Boundary terms in a cluster bound for the extended Hubbard model on a chain with pentagons, hexagons and four sites per cell at n = 1

Spin-½ electrons move on an infinite one-dimensional lattice with sites A, B, C and D in each cell. Each cell's bonds, with the far end's cell offset in brackets, are of five types:
  α: A–B
  β: B–D, C–B(1)
  γ: C–D
  δ: A–A(1)
  ζ: D–C(1)
Each site has three bonds.

  H = Σ_bonds [−t T_ij + V q_i q_j] + Σ_sites (U/2) q_i²,

with T_ij = Σ_σ (c†_iσ c_jσ + h.c.) and q_i = n_i − 1. Here t = 1, V = 2 and U = 8. There is n = 1 electron per site, and e is the ground-state energy per site.

Take the clusters I = C0 D0 A1 B1 C1 and II = A0 B0 C0 D0 A1, with sites numbered 1 to 5 in that order. Sites are named by position, so B1 is site B of cell 1. Which equalities between the means of equivalent operators raise their lower bound on e most, starting from equal weights?

Bounds are rounded outwards (lower ones down, upper ones up). Gaps and percentages come from the printed numbers.

Averaging a ground state over the lattice's symmetries keeps its energy and gives equivalent terms equal means. The equivalent sites are C ~ D. So if a cluster operator h has the same total coefficient, for each type of term, as one cell of H − μ Σ q_i, then 4e = ⟨h⟩, which is at least the lowest level λ of h over all sectors of particle number and Sᶻ. Each bound has its own best μ, and a cluster's means refer to a mixture of the lowest states of h with the right density. Cluster I has the bonds α 34, β 14, γ 12, ζ 25. Cluster II has the bonds α 12, β 24, γ 34, δ 15. Equal weights on all their symmetric copies give
  h on I = −0.5(T_12 + T_34) − (T_14 + T_25) + (4/3) q_3² + 2 q_4² + 1.6(q_1² + q_2² + q_5²) + (q_1 q_2 + q_3 q_4) + 2(q_1 q_4 + q_2 q_5) − μ[(1/3) q_3 + 0.5 q_4 + 0.4(q_1 + q_2 + q_5)],
  h on II = −0.5(T_12 + T_34) − (T_15 + T_24) + (4/3)(q_1² + q_5²) + 2 q_2² + 1.6(q_3² + q_4²) + (q_1 q_2 + q_3 q_4) + 2(q_1 q_5 + q_2 q_4) − μ[(1/3)(q_1 + q_5) + 0.5 q_2 + 0.4(q_3 + q_4)],
and, adding the two λ, e ≥ −1.5649 at μ ≈ 0.00. The largest sector has 100 states. Some of the means that should agree are (uncertified)
  q_3² in I 0.035, q_1² in II 0.431, q_5² in II 0.428;
  q_1² in I 0.327, q_2² in I 0.371, q_5² in I 0.365, q_3² in II 0.033, q_4² in II 0.338;
  T_34 in I 0.414, T_12 in II 0.280;
  q_3 q_4 in I −0.024, q_1 q_2 in II −0.061;
  T_12 in I 0.287, T_34 in II 0.403;
  q_1 q_2 in I −0.052, q_3 q_4 in II −0.025.

Upper bounds come from trial states. Uncorrelated sites, filled at random so as to minimize just the on-site terms, have energy 0. A Hartree–Fock state in a doubled cell (local spins up to 0.44, hardly any net spin) gives e ≤ −0.4152. Matrix-product states of bond dimension 16, 40 and 100 give e ≤ −0.4522, −0.5007 and −0.5207. A gap is the distance from a lower bound to −0.5207, relative to the energy 0.5207 gained over the uncorrelated sites.

If operators F and G are equivalent in the lattice, a multiple of F − G may be added to h, and the best one forces ⟨F⟩ = ⟨G⟩. We write S_i for the spin at i, Y_ij = Σ_σ (c†_iσ c_jσ + h.c.)(n_i,−σ − n_j,−σ)² and S_ij = ½ c†_i σ c_j + h.c. (σ being the Pauli matrices). For the five types of operator whose means disagree most, among simple ones on up to three orbitals, imposing just the most violated relation gives
  q_1² T_24 in II − q_3² T_14 in I, with mean 0.737: e ≥ −1.4716;
  q_2² T_14 in I − q_3² T_24 in II, with mean 0.631: e ≥ −1.4733;
  q_4² T_15 in II − q_3² T_15 in II, with mean 0.589: e ≥ −1.4769;
  q_1² in II − q_3² in I, with mean 0.396: e ≥ −1.4718;
  q_2² in I − q_3² in II, with mean 0.338: e ≥ −1.4777.
Each step below makes such trials and keeps the best, reoptimizing all coefficients. An arrow is a translation, and ~ another symmetry.
step | F | G | their sites | ⟨F⟩, ⟨G⟩ before | both after | lower bound | its rise as a share of the starting gap
1 | q_1² T_24 in II | q_3² T_14 in I | A0 B0 D0 ~ A1 C0 B1 | 0.769, 0.032 | 0.488 | −1.4716 | 8.9%
2 | q_2² T_14 in I | q_3² T_24 in II | D0 C0 B1 ~ C0 B0 D0 | 0.657, 0.033 | 0.378 | −1.3794 | 8.8%
3 | T_34 in II | T_12 in I | C0 D0 → C0 D0 | 0.653, 0.285 | 0.392 | −1.3721 | 0.7%
4 | T_24 in I | T_45 in I | D0 B1 ~ B1 C1 | −0.0001, −0.262 | −0.123 | −1.3633 | 0.8%
5 | Y_34 in I | Y_12 in II | A1 B1 → A0 B0 | 0.534, 0.163 | 0.247 | −1.3530 | 1.0%
6 | T_35 in I | T_45 in II | A1 C1 ~ D0 A1 | −0.003, −0.299 | −0.191 | −1.3455 | 0.7%
7 | q_3 in II | q_1 in I | C0 → C0 | 0.195, −0.056 | 0.004 | −1.3434 | 0.2%
8 | q_1² in I | q_3² in II | C0 → C0 | 0.316, 0.203 | 0.262 | −1.3317 | 1.1%
9 | S_5·S_14 in II | S_1·S_35 in II | A1 A0 D0 ~ A0 C0 A1 | 0.112, 0.026 | 0.086 | −1.3298 | 0.2%

At step 8 the largest mismatch, 0.154 between q_4² T_15 in II and q_3² T_15 in II, would have gained 0.0044, against 0.0117 for the one kept. Steps 1, 2, 4, 5, 6 and 9 bring in operators that h did not contain. Rounded to three decimals, the final certificate, at μ = 0.089, adds to h
  0.697(q_1² T_24 in II − q_3² T_14 in I) + 0.366(q_2² T_14 in I − q_3² T_24 in II) + 0.319(T_34 in II − T_12 in I) + 0.368(T_24 in I − T_45 in I) + 0.267(Y_34 in I − Y_12 in II) + 0.186(T_35 in I − T_45 in II) + 0.038(q_3 in II − q_1 in I) + 0.825(q_1² in I − q_3² in II) + 0.184(S_5·S_14 in II − S_1·S_35 in II).
With 0, 1, 2, … electrons the lowest levels are about 15.18, 8.39, 3.06, −0.42, −2.597, −2.598, −2.597, −0.82, 2.23, 7.78, 14.74 on I; 13.18, 7.42, 2.19, −0.80, −2.720, −2.721, −2.721, −0.86, 2.06, 7.22, 12.90 on II. The proved minima give e ≥ [−2.5981 − 2.7211]/4 = −1.3298.

Optimizing the weights of H's terms imposes 20 relations and gives −1.3415. Whole families, with P_ij = c†_i↑ c†_i↓ c_j↓ c_j↑ + h.c., X_ij = Σ_σ (c†_iσ c_jσ + h.c.)(n_i,−σ − ½) and R_kij = c†_k↑ c†_k↓ (c_i↓ c_j↑ + c_j↓ c_i↑) + h.c., add to that:
family | more relations | lower bound | share of that gap closed
+ T_ij | 7 | −1.3064 | 4.3%
+ q_k² T_ij | 23 | −1.3127 | 3.5%
+ Y_ij | 10 | −1.3163 | 3.1%
+ R_kij | 23 | −1.3197 | 2.7%
+ S_k·S_ij | 23 | −1.3203 | 2.6%
+ q_i q_j | 7 | −1.3229 | 2.3%
+ q_k T_ij | 23 | −1.3256 | 1.9%
+ S_i·S_j | 10 | −1.3326 | 1.1%
+ q_k² S_i·S_j | 23 | −1.3336 | 1.0%
+ P_ij | 10 | −1.3357 | 0.7%
+ X_ij | 23 | −1.3369 | 0.6%
+ q_i² q_j² | 10 | −1.3405 | 0.1%
+ the families on up to two orbitals together | 100 | −1.2806 | 7.4%
The first eight families' largest mismatches at the optimized weights are T_23 in II −0.00002 against T_45 in I −0.330; q_5² T_24 in I −0.00002 against q_2² T_45 in I −0.133; Y_23 in II −0.00001 against Y_45 in I −0.196; R_245 in I −0.00002 against R_524 in I −0.131; S_5·S_24 in I 0.136 against S_2·S_45 in I 0.00003; q_2 q_4 in I 0.036 against q_4 q_5 in I −0.046; q_5 T_24 in I 0.109 against q_2 T_45 in I 0.00003; S_2·S_3 in II 0.026 against S_4·S_5 in I −0.038.
The families q_i q_j², q_k q_i q_j and q_k S_i·S_j, with 53 relations in all, gain next to nothing alone and have no row. The last row took 6 s from a warm start, and the nine chosen relations reach 83% of its gain over their starting point.

The gap 0.7599 of the best bound splits among the terms of H by the difference of their uncertified means:
term | coefficient per site | mean in the bound | in the best trial state | part of the gap
q_i² on A | 1 | 0.28259 | 0.15209 | −0.1305
q_i² on B | 1 | 0.28626 | 0.15154 | −0.1347
q_i² on C and D | 2 | 0.28210 | 0.14200 | −0.2802
T_ij on α bonds | −0.25 | 0.20762 | 0.84266 | −0.1588
q_i q_j on α bonds | 0.5 | −0.01271 | −0.06406 | −0.0257
T_ij on β bonds | −0.5 | 1.76955 | 0.57159 | 0.5990
q_i q_j on β bonds | 1 | −0.27232 | −0.04214 | 0.2302
T_ij on γ bonds | −0.25 | 0.17123 | 0.95037 | −0.1948
q_i q_j on γ bonds | 0.5 | −0.00706 | −0.07206 | −0.0325
T_ij on δ bonds | −0.25 | 1.76973 | 0.57960 | 0.2975
q_i q_j on δ bonds | 0.5 | −0.27196 | −0.04163 | 0.1152
T_ij on ζ bonds | −0.25 | 1.75857 | 0.34671 | 0.3530
q_i q_j on ζ bonds | 0.5 | −0.26781 | −0.02350 | 0.1222

Result: −1.2806 ≤ e ≤ −0.5207, a gap of 146%. The lower bound comes from adding the families on up to two orbitals together, by a separate certificate that is not shown. The best mean-field energy found, −0.4152, is too high by 0.1055 to 0.8654.